The vorticity at which a superconducting disc nucleates in a non-uniform field

The linearized Ginzburg–Landau operator H = (−i∇ − A)² + 4r² acts on the continuum disc r < 1, with ∂ψ/∂r = −½ψ at r = 1. The field is B = 10 + 4r², so A_φ = 5r + r³. Which angular factor e^(imφ) has the lowest level E, and what is E?

Bounds are rounded outwards (lower ones down, upper ones up). Gaps come from the printed numbers.

The enclosed flux is Φ = 5r² + r⁴ quanta, and sector m has the potential (m − Φ)²/r² + 4r². Since 0 ≤ Φ ≤ 6, any m < 0 or m > 6 has a higher potential everywhere than the nearer of those two, and can't be lowest. Put x = r² and write the radial function as r^|m| f(x). For f > 0 obeying the boundary conditions, a sector's lowest level lies within the range of Hf/f (Barta). When its numerator and denominator are expanded in x^j(1 − x)^(n − j), with n the larger degree, Hf/f is a weighted mean of the ratios of their coefficients. Numerical solutions suggest separating the sectors at 10.25.

m = 3: Hf = −4x f″ − 16f′ − (30 − 23x − 10x² − x³)f, with f′(1) = −(7/4)f(1).
  f = 124 − 311x + 381x² − 286x³ + 140x⁴ − 42x⁵ + 6x⁶, f′ = −311 + 762x − 858x² + 560x³ − 210x⁴ + 36x⁵,
  Hf/f = (1256 − 3058x + 3249x² − 1323x³ − 559x⁴ + 705x⁵ − 32x⁶ − 142x⁷ + 18x⁸ + 6x⁹)/(124 − 311x + 381x² − 286x³ + 140x⁴ − 42x⁵ + 6x⁶).
The ratios are 1256/124 ≈ 10.129, 8246/805 ≈ 10.243, 24001/2357 ≈ 10.183, 41300/4089 ≈ 10.100, 46740/4633 ≈ 10.088, 35976/3557 ≈ 10.114, 18709/1853 ≈ 10.097, 6378/633 ≈ 10.076, 1308/129 ≈ 10.140, 120/12 ≈ 10.000, all below 10.25.

m = 0: Hf = −4x f″ − 4f′ + (29x + 10x² + x³)f, with f′(1) = −(1/4)f(1).
  f = 35 − 91x + 107x² − 66x³ + 21x⁴ − 2x⁵, f′ = −91 + 214x − 198x² + 84x³ − 10x⁴,
  Hf/f = (364 − 697x + 87x² + 884x³ − 735x⁴ + 56x⁵ + 86x⁶ + x⁷ − 2x⁸)/(35 − 91x + 107x² − 66x³ + 21x⁴ − 2x⁵).
The ratios are 364/35 ≈ 10.40, 2215/189 ≈ 11.72, 5400/450 ≈ 12.00, 7153/625 ≈ 11.44, 6075/561 ≈ 10.83, 3685/337 ≈ 10.93, 1544/134 ≈ 11.52, 376/33 ≈ 11.39, 44/4 ≈ 11.00, all above 10.25.

m = 1: Hf = −4x f″ − 8f′ − (10 − 27x − 10x² − x³)f, with f′(1) = −(3/4)f(1).
  f = 34 − 88x + 109x² − 76x³ + 30x⁴ − 5x⁵, f′ = −88 + 218x − 228x² + 120x³ − 25x⁴,
  Hf/f = (364 − 818x + 522x² + 457x³ − 750x⁴ + 209x⁵ + 89x⁶ − 20x⁷ − 5x⁸)/(34 − 88x + 109x² − 76x³ + 30x⁴ − 5x⁵).
The ratios are 364/34 ≈ 10.71, 2094/184 ≈ 11.38, 4988/445 ≈ 11.21, 6795/634 ≈ 10.72, 6215/585 ≈ 10.62, 3973/359 ≈ 11.07, 1630/144 ≈ 11.32, 388/35 ≈ 11.09, 48/4 ≈ 12.00, all above 10.25.

m = 2: Hf = −4x f″ − 12f′ − (20 − 25x − 10x² − x³)f, with f′(1) = −(5/4)f(1).
  f = 108 − 273x + 342x² − 264x³ + 136x⁴ − 44x⁵ + 7x⁶, f′ = −273 + 684x − 792x² + 544x³ − 220x⁴ + 42x⁵,
  Hf/f = (1116 − 2784x + 3255x² − 1848x³ − 13x⁴ + 638x⁵ − 144x⁶ − 129x⁷ + 26x⁸ + 7x⁹)/(108 − 273x + 342x² − 264x³ + 136x⁴ − 44x⁵ + 7x⁶).
The ratios are 1116/108 ≈ 10.33, 7260/699 ≈ 10.39, 21159/2046 ≈ 10.34, 36729/3558 ≈ 10.32, 41966/4054 ≈ 10.35, 32514/3144 ≈ 10.34, 17083/1665 ≈ 10.26, 5996/583 ≈ 10.28, 1292/123 ≈ 10.50, 124/12 ≈ 10.33, all above 10.25.

m = 4: Hf = −4x f″ − 20f′ − (40 − 21x − 10x² − x³)f, with f′(1) = −(9/4)f(1).
  f = 50 − 126x + 148x² − 99x³ + 37x⁴ − 6x⁵, f′ = −126 + 296x − 297x² + 148x³ − 30x⁴,
  Hf/f = (520 − 1014x + 250x² + 1122x³ − 1125x⁴ + 175x⁵ + 145x⁶ − 23x⁷ − 6x⁸)/(50 − 126x + 148x² − 99x³ + 37x⁴ − 6x⁵).
The ratios are 520/50 ≈ 10.40, 3146/274 ≈ 11.48, 7712/666 ≈ 11.58, 10448/943 ≈ 11.08, 9145/852 ≈ 10.73, 5525/502 ≈ 11.01, 2156/188 ≈ 11.47, 464/41 ≈ 11.32, 44/4 ≈ 11.00, all above 10.25.

m = 5: Hf = −4x f″ − 24f′ − (50 − 19x − 10x² − x³)f, with f′(1) = −(11/4)f(1).
  f = 61 − 154x + 174x² − 108x³ + 36x⁴ − 5x⁵, f′ = −154 + 348x − 324x² + 144x³ − 25x⁴,
  Hf/f = (646 − 885x − 648x² + 2043x³ − 1266x⁴ + 28x⁵ + 157x⁶ − 14x⁷ − 5x⁸)/(61 − 154x + 174x² − 108x³ + 36x⁴ − 5x⁵).
The ratios are 646/61 ≈ 10.59, 4283/334 ≈ 12.82, 11245/804 ≈ 13.99, 15746/1118 ≈ 14.08, 13474/986 ≈ 13.67, 7635/565 ≈ 13.51, 2858/205 ≈ 13.94, 620/43 ≈ 14.42, 56/4 ≈ 14.00, all above 10.25.

m = 6: Hf = −4x f″ − 28f′ − (60 − 17x − 10x² − x³)f, with f′(1) = −(13/4)f(1).
  f = 77 − 197x + 212x² − 112x³ + 24x⁴, f′ = −197 + 424x − 336x² + 96x³,
  Hf/f = (896 − 439x − 3203x² + 4591x³ − 1421x⁴ − 500x⁵ + 128x⁶ + 24x⁷)/(77 − 197x + 212x² − 112x³ + 24x⁴).
The ratios are 896/77 ≈ 11.64, 5833/342 ≈ 17.06, 12979/647 ≈ 20.06, 13351/688 ≈ 19.41, 7493/451 ≈ 16.61, 2984/182 ≈ 16.40, 852/41 ≈ 20.78, 76/4 ≈ 19.00, all above 10.25.

So the ground state has m = 3. Polynomials fitted to flatten Hf/f about the numerical energies, checked exactly, for it and for m = 2, which lies about 0.237 higher:
degree | E ≥ | E ≤ | m = 2 level ≥ | ≤ | E's gap/splitting | seconds
3 | 4.8 | 13.4 | 5.5 | 13.0 | 36 | 0.008
4 | 9.3 | 10.8 | 9.6 | 10.9 | 6.3 | 0.01
6 | 10.100 | 10.113 | 10.337 | 10.350 | 0.055 | 0.01
8 | 10.1067459 | 10.1067487 | 10.3438341 | 10.3438366 | 1.2e-5 | 0.02
11 | 10.1067473034 | 10.1067473055 | 10.3438353837 | 10.3438353864 | 8.9e-9 | 0.03

The candidate sectors' lowest levels are about 11.058 (m = 0), 11.052 (m = 1), 10.344 (m = 2), 10.107 (m = 3), 11.155 (m = 4), 13.882 (m = 5) and 18.475 (m = 6).

The lowest sector as B is scaled:
factor | m | lower | upper
0.3 | 0 | 3.7847 | 3.7848
0.55 | 0 | 6.0909 | 6.0910
0.85 | 2 | 8.7733 | 8.7734
1 | 3 | 10.1067 | 10.1068
1.1 | 3 | 10.9515 | 10.9516